OH⁸⁺ at a bond length of 2, 5dπ state: a lower bound for an excited state, by cutting at its nodes

An electron moves around two fixed nuclei on the z axis: A, of charge 8, at z = −1, and B, of charge 1, at z = 1. Its distances are a from A and b from B. In atomic units, without the constant Coulomb energy between A and B,
  H = −∇²/2 + V, with V = −8/a − 1/b.
Use the prolate spheroidal coordinates λ = (a + b)/2 and μ = (a − b)/2, and let p = λ² − μ², so that λ ≥ 1, −1 ≤ μ ≤ 1 and V = 7μ/p − 9λ/p. The eigenfunctions with angular momentum 1 about the axis can be taken to be (x + iy) times a function of λ times a function of μ. E is the energy of the one with two nodes in λ and one node in μ, named here by its united-atom limit. Numerically, E ≈ −1.54302 (computed). The task is to prove E ≥ −1.545 without a basis set.

With the factor x + iy taken out, 2p(H + 1.545) acts as the sum of
  L = −(λ² − 1)∂²/∂λ² − 4λ∂/∂λ + 3.09λ² − 18λ and
  M = −(1 − μ²)∂²/∂μ² + 4μ∂/∂μ + 14μ − 3.09μ².
Let F be L's eigenvalue with two nodes, and G be M's with one node. If −1.545 is replaced by a higher energy, F + G falls, because p > 0, and it vanishes at E. So the claim is that F + G ≥ 0. Numerically F ≈ −2.2242 and G ≈ 2.2564, so the two lower bounds can afford to lose 0.0322 between them.

To bound an eigenvalue with n nodes, cut the range at any n points. Vanishing there is n conditions, so by the min–max principle the eigenvalue is at least the lowest of the pieces' own lowest eigenvalues, for functions that vanish at the cuts. Nothing is lost if the cuts are at the true nodes. By Barta's inequality, a piece's lowest eigenvalue is at least the infimum of w = Lφ/φ, or Mφ/φ, for any smooth φ that is positive inside it. Take φ to be exp(−S) times a factor that vanishes at the cuts, with separate coefficients in S on each piece. Each round works on one variable, and first tries moving its cuts, if any are free to move. If there are none, or that wins back too little of the loss, it adds a term instead. The terms to try are drawn at random from a short list, with some constants sized from the computed mean of λ on its outermost piece. They are judged by the total over the pieces, since moving the cuts can share out a gain. Optimized values are only computed. The losses come from the printed numbers, as does the final percentage, which is rounded up.

A hydrogen-like 5d orbital with this energy has its radial nodes at r ≈ 1.24 and 2.74. At that distance from the axis in the midplane, λ = √(1 + r²), so first cut at λ = 1.6 and 2.9.
On 1 ≤ λ ≤ 1.6, with φ = (1.6 − λ) exp(−αλ),
  w = −α²(λ² − 1) + (4α − 18)λ + 3.09λ² − 2α(λ² − 1)/(1.6 − λ) + 4λ/(1.6 − λ).
The best choice is α ≈ 1.75, for which inf w ≈ −2.0.
On 1.6 ≤ λ ≤ 2.9, with φ = (2.9 − λ)(λ − 1.6) exp(−αλ),
  w = −α²(λ² − 1) + (4α − 18)λ + 3.09λ² − (2 + 18λ − 10λ²)/((2.9 − λ)(λ − 1.6)) + 2α(4.5 − 2λ)(λ² − 1)/((2.9 − λ)(λ − 1.6)).
The best choice is α ≈ 1.44, for which inf w ≈ −1.1.
On λ ≥ 2.9, with φ = (λ − 2.9) exp(−αλ),
  w = −α²(λ² − 1) + (4α − 18)λ + 3.09λ² + 2α(λ² − 1)/(λ − 2.9) − 4λ/(λ − 2.9).
The best choice is α ≈ 1.21, for which inf w ≈ −7.1.

First cut μ at the node of the united atom's spherical harmonic, μ = 0.
On −1 ≤ μ ≤ 0, with φ = −μ exp(−αμ),
  w = 2α(1 − μ²)/μ + 4 − α²(1 − μ²) + (14 − 4α)μ − 3.09μ².
The best choice is α ≈ 0.000, for which inf w ≈ −13.1.
On 0 ≤ μ ≤ 1, with φ = μ exp(−αμ),
  w = 2α(1 − μ²)/μ + 4 − α²(1 − μ²) + (14 − 4α)μ − 3.09μ².
The best choice is α ≈ 0.801, for which inf w ≈ 10.5.

Round 1. The bounds lose 4.9 on F and 15 on G, so work on G. The lowest piece is −1 ≤ μ ≤ 0. A piece's level rises as it shrinks, so adjust the cut numerically, towards equal bounds. Rounded, the new cut is at μ = −0.633, and inf w on the pieces is 2.086 and 2.079.

Round 2. The bounds lose 4.9 on F and 0.18 on G, so work on F. The lowest piece is λ ≥ 2.9. A piece's level rises as it shrinks, so adjust the cuts numerically, towards equal bounds. Rounded, the new cuts are at λ = 1.67 and 3.16, and inf w on the pieces is −3.52, −3.68 and −3.53.

Round 3. The bounds lose 1.5 on F and 0.18 on G, so work on F. An attempt to move the cuts gains little. The piece whose bound is furthest below its own computed level is λ ≥ 3.16, where the best S is about 1.18λ, for which w is 201.4, 1.3, −3.0, 20.4 and 144.1 at λ = 3.2, 3.8, 4.9, 7.5 and 12.8. Try another term in S:
  term | inf w on each piece
  ln(5 + λ) | −3.16, −3.27, −2.35
  1/(1 + λ) | −3.21, −3.16, −0.21
  1/(5 + λ) | −3.16, −3.25, −1.30
  ln(1 + λ) | −3.18, −3.21, −1.48
Keep 1/(1 + λ), which has the highest total, so that S = αλ + β/(1 + λ).

Round 4. The bounds lose 0.99 on F and 0.18 on G, so work on F. The lowest piece is 1 ≤ λ ≤ 1.67. A piece's level rises as it shrinks, so adjust the cuts numerically, towards equal bounds. Rounded, the new cuts are at λ = 1.627 and 3.033, and inf w on the pieces is −2.314, −2.310 and −2.311.

Round 5. The bounds lose 0.090 on F and 0.18 on G, so work on G. An attempt to move the cut gains little. The piece whose bound is furthest below its own computed level is −0.633 ≤ μ ≤ 1, where the best S is about 2.2μ, for which w is 5.28, 2.10, 2.30, 2.88 and 4.15 at μ = −0.6, −0.2, 0.2, 0.5 and 0.9. Try another term in S:
  term | inf w on each piece
  μ³ | 2.109, 2.118
  μ² | 2.111, 2.260
  ln(1 + μ²) | 2.098, 2.266
Keep μ², which has the highest total, so that S = αμ + βμ².

Round 6. The bounds lose 0.090 on F and 0.15 on G, so work on G. The lowest piece is −1 ≤ μ ≤ −0.633. A piece's level rises as it shrinks, so adjust the cut numerically, towards equal bounds. Rounded, the new cut is at μ = −0.6351, and inf w on the pieces is 2.212 and 2.212.

Round 7. The bounds lose 0.090 on F and 0.044 on G, so work on F. An attempt to move the cuts gains little. The piece whose bound is furthest below its own computed level is λ ≥ 3.033, where the best S is about 1.63172λ + 13.2/(1 + λ), for which w is 14.002, −2.175, −2.239, −2.242 and 6.497 at λ = 3.1, 3.7, 4.7, 7.4 and 12.7. Try another term in S:
  term | inf w on each piece
  ln(λ) | −2.266, −2.294, −2.242
  λ² | −2.257, −2.265, −2.311
  λ³ | −2.256, −2.269, −2.311
On the unbounded piece, λ² or λ³ would send w to −∞, so neither is ever used there, and the last entry in such a row is just the old bound.
Keep ln(λ), which has the highest total, so that S = αλ + β/(1 + λ) + γ ln(λ).

Round 8. The bounds lose 0.070 on F and 0.044 on G, so work on F. The lowest piece is 1.627 ≤ λ ≤ 3.033. A piece's level rises as it shrinks, so adjust the cuts numerically, towards equal bounds. Rounded, the new cuts are at λ = 1.627 and 3.0316, and inf w on the pieces is −2.266, −2.263 and −2.265.

Round 9. The bounds lose 0.042 on F and 0.044 on G, so work on G. An attempt to move the cut gains little. The piece whose bound is furthest below its own computed level is −0.6351 ≤ μ ≤ 1, where the best S is about 2.24322μ + 0.09μ², for which w is 2.299, 2.239, 2.237, 2.458 and 3.314 at μ = −0.6, −0.2, 0.2, 0.5 and 0.9. Try another term in S:
  term | inf w on each piece
  μ⁶ | 2.213, 2.230
  1/(2 − μ) | 2.213, 2.261
  1/(2 + μ) | 2.213, 2.252
  ln(2 − μ) | 2.213, 2.271
Keep ln(2 − μ), which has the highest total, so that S = αμ + βμ² + γ ln(2 − μ).

Round 10. The bounds lose 0.042 on F and 0.043 on G, so work on G. The lowest piece is −1 ≤ μ ≤ −0.6351. A piece's level rises as it shrinks, so adjust the cut numerically, towards equal bounds. Rounded, the new cut is at μ = −0.63598, and inf w on the pieces is 2.2562 and 2.2563.

Round 11. The bounds lose 0.042 on F and 0.0002 on G, so work on F. An attempt to move the cuts gains little. The piece whose bound is furthest below its own computed level is λ ≥ 3.0316, where the best S is about 1.42943λ + 23.3/(1 + λ) + 2.4 ln(λ), for which w is 6.483, −2.257, −2.227, −0.665 and 32.606 at λ = 3.1, 3.7, 4.7, 7.4 and 12.7. Try another term in S:
  term | inf w on each piece
  1/λ | −2.2541, −2.2290, −2.2055
  ln(1 + λ) | −2.2555, −2.2290, −2.2095
  ln(5 + λ) | −2.2552, −2.2291, −2.2622
  λ² | −2.2550, −2.2296, −2.2652
  1/(5 + λ) | −2.2554, −2.2290, −2.2424
Keep 1/λ, which has the highest total, so that S = αλ + β/(1 + λ) + γ ln(λ) + δ/λ.

Round 12. The bounds lose 0.030 on F and 0.0002 on G, so work on F. The lowest piece is 1 ≤ λ ≤ 1.627. A piece's level rises as it shrinks, so adjust the cuts numerically, towards equal bounds. Rounded, the new cuts are at λ = 1.626 and 3.0299, and inf w on the pieces is −2.2321, −2.2335 and −2.2335.

The bounds are now about −2.2335 and 2.2562, whose sum is safely positive. So it is enough to prove F ≥ −2.245 and G ≥ 2.245. On each piece, try subsets of the terms, and keep the fewest that leave room for rounding. Round their coefficients one at a time, optimizing the rest again. With these rounded coefficients, each piece's inequality is one for a polynomial on an interval, and is proved by Bernstein subdivision:
  1 ≤ λ ≤ 1.626: φ = (1.626 − λ) exp(−S) with S = 10.2λ − 117.5/(1 + λ) − 46 ln(λ) − 8/λ gives w ≥ −2.245
  1.626 ≤ λ ≤ 3.0299: φ = (3.0299 − λ)(λ − 1.626) exp(−S) with S = 1.7282λ − 0.936 ln(λ) − 0.3/λ gives w ≥ −2.245
  λ ≥ 3.0299: φ = (λ − 3.0299) exp(−S) with S = 1.755λ − 15.4/(1 + λ) − 2.6 ln(λ) + 10/λ gives w ≥ −2.245
  −1 ≤ μ ≤ −0.63598: φ = (−0.63598 − μ) exp(−S) with S = 1.756μ − ln(2 − μ) gives w ≥ 2.245
  −0.63598 ≤ μ ≤ 1: φ = (0.63598 + μ) exp(−S) with S = 1.76μ − ln(2 − μ) gives w ≥ 2.245
Hence F + G ≥ 0, and E ≥ −1.545, which is within 0.13% of the computed E.